Temple and Schur bounds for Fe₄ as a square with coupled diagonals

All 4 sites are Fe³⁺ (s = 5/2). H = Σ J Sᵢ·Sⱼ over 6 bonds (model values, cm⁻¹):
J = 80 on 1–4
J = 60 on 1–3, 2–3, 2–4
J = 25 on 1–2
J = 20 on 3–4
Bound E(S), the lowest energy of total spin S, and find the ground state's spin.

Bounds are rounded outwards (lower ones down, upper ones up), and the squared elements w and the terms of Schur's sum are rounded up. Errors and differences come from the printed numbers.

With S(…) summing spins, H is H₀ = 25 S₁·S₂ + 20 S₃·S₄ + 60 S(1,2)·S(3,4) plus V = 20 S₁·S₄. If S(1,2) and S(3,4) have spins a and b, H₀ has Kambe's levels ε = −17.5 a(a+1) − 20 b(b+1) + 30 S(S+1) − 393.75. Also 20 S₁·S₄ ≥ −20×(5/2)×(5/2 + 1) = −175.

By Weyl, a sector's nth level is at least its nth ε − 175; ρ is this bound for n = 2. Its first Kambe state has ⟨H⟩ = η ≥ E, where each bond of V adds J × projection factors × the dot product of the groups it joins. V's squared elements w to other states follow from 6j symbols, and only nonzero ones are listed. Temple gives E ≥ η − Σw/(ρ − η) if η < ρ. The Schur complement gives E ≥ L if L < ρ and Σ w/(ε − 175 − L) ≤ η − L.

S = 0, 6 multiplets: (a, b) = (5, 5) at ε = −1518.75, (4, 4) at −1143.75, (3, 3) at −843.75, (2, 2) at −618.75, …
  η = −1518.75 + 20×(1/2)×(1/2)×(−30) = −1668.75, and ρ = −1318.75.
  To (4, 4) at −1143.75: w = 20²×275/144 < 763.9
  Temple: E ≥ −1668.75 − 763.9/350 ≥ −1670.94.
  Schur: L = −1670.92 works, as 763.9/352.17 ≤ 2.17 ≤ 2.17.

S = 1, 15 multiplets: (a, b) = (5, 5) at ε = −1458.75, (4, 5) at −1283.75, (5, 4) at −1258.75, (4, 4) at −1083.75, …
  η = −1458.75 + 20×(1/2)×(1/2)×(−29) = −1603.75, and ρ = −1458.75.
  To (4, 5) at −1283.75: w = 20²×3/8 = 150
  To (5, 4) at −1258.75: w = 20²×3/8 = 150
  To (4, 4) at −1083.75: w = 20²×11/6 < 733.4
  Temple: E ≥ −1603.75 − 1033.4/145 ≥ −1610.88.
  Schur: L = −1607.73 works, as 150/148.98 + 150/173.98 + 733.4/348.98 ≤ 1.007 + 0.863 + 2.102 = 3.972 ≤ 3.98.

Diagonalization certifies −1670.55388 ≤ E(0) ≤ −1670.55387. Errors from that upper end, relative to η − E ≈ −1668.75 + 1670.55387 = 1.80387, with Schur and Ritz keeping the lowest Kambe states exactly:
  Weyl: ≥ −1693.75 (1286%)
  Temple: ≥ −1670.94 (21%)
  1 state: ≥ −1670.92 (20%), ≤ −1668.75 (100%)
  2 states: ≥ −1670.5563 (0.13%), ≤ −1670.539 (0.82%)
  3 states: ≥ −1670.55389 (<0.01%), ≤ −1670.55378 (<0.01%)
Second-order perturbation theory, −1668.75 − 763.9/375 ≈ −1670.79, is too low by 13% of η − E.

For other spins Weyl gives E(2) ≥ −1513.75 from (5, 5), E(3) ≥ −1333.75 from (5, 5), E(4) ≥ −1093.75 from (5, 5), and no less for the rest. So S = 0 is lowest, by between −1607.73 + 1670.55387 = 62.82387 and −1603.75 + 1670.55388 = 66.80388 cm⁻¹.